A ring of 15 squares around 1/6 of a flux quantum

· A B C ·
D E F G ·
H ○ I J K
L M N O ·

A flux f = 1/6 threads the hole ○, and the lettered unit squares are field-free, with Neumann walls. Bound the lowest eigenvalue λ₁ of the continuum magnetic Laplacian.

Bounds, including those on the difference between two levels, are rounded outwards (lower ones down, upper ones up). Gaps and that difference come from the printed bounds.

For an upper bound, let ψ have constant modulus, and let its phase change only across the strips from the hole to the outside: H and M of length 1; AE of length 2; IJK of length 3. They add like resistors, to Σ1/length = 17/6, so λ₁ ≤ (π/3)²/(15×17/6) ≤ 0.0259.

From below, split ψ into its means on the squares and a remainder, which costs at least π². That gives 1/λ₁ ≤ 1/a + 1/π², where a is the lowest level of the squares' graph Laplacian, with the phase π/3 on LM. Less 0.0102, that matrix has these Gaussian pivots:

square | neighbours | diagonal | pivot
A | B E | 1.9898 | 1.990
B | A C F | 2.9898 | 2.487
C | B G | 1.9898 | 1.588
D | E H | 1.9898 | 1.990
E | A D F | 2.9898 | 1.857
F | B E G I | 3.9898 | 2.640
G | C F J | 2.9898 | 1.672
H | D L | 1.9898 | 1.282
I | F J N | 2.9898 | 2.429
J | G I K O | 3.9898 | 2.661
K | J | 0.9898 | 0.614
L | H M | 1.9898 | 1.182
M | L N | 1.9898 | 1.144
N | I M O | 2.9898 | 1.414
O | J N | 1.9898 | 0.00052

All 15 are positive, so a > 0.0102 and λ₁ ≥ 0.0101. On Crouzeix–Raviart triangles of diameter h:

h | edges | Liu's bound | linear Ritz | gap/Ritz | time
1 | 101 | 0.0115 | 0.0151 | 24% | 20 ms
1/2 | 382 | 0.0123 | 0.0139 | 12% | 40 ms
1/4 | 1484 | 0.01276 | 0.01334 | 4.3% | 70 ms
1/8 | 5848 | 0.01293 | 0.01316 | 1.7% | 0.3 s

Given Liu's bound on a higher level, Lehmann–Goerisch with quartic elements encloses two.

f | graph bound | given | λ₁ | λ₂ | strips' bound
1/12 | 0.00259 | λ₃ ≥ 0.553 | 0.003317 to 0.003318 | 0.4120 to 0.4121 | π²/1530 ≤ 0.00646
1/6 | 0.0101 | λ₃ ≥ 0.601 | 0.01304 to 0.01305 | 0.3636 to 0.3638 | 2π²/765 ≤ 0.0259
1/4 | 0.0221 | λ₃ ≥ 0.651 | 0.02836 to 0.02837 | 0.3142 to 0.3144 | π²/170 ≤ 0.0581
1/3 | 0.0370 | λ₃ ≥ 0.695 | 0.04739 to 0.04740 | 0.2696 to 0.2698 | 8π²/765 ≤ 0.104
5/12 | 0.0512 | λ₃ ≥ 0.727 | 0.06563 to 0.06564 | 0.2357 to 0.2358 | 5π²/306 ≤ 0.162
1/2 | 0.0576 | λ₃ ≥ 0.74 | 0.07399 to 0.07401 | 0.2220 to 0.2221 | 2π²/85 ≤ 0.233

At f = 1/2 they avoid crossing by 0.147 to 0.149, and the lower quartic state has these probabilities, in percent and uncertified:

   ·  7.7  9.3 10.4    ·
 2.9  6.0  8.7 10.0    ·
 0.6    ○  7.7  9.4 10.6
 0.2  2.1  6.0  8.4    ·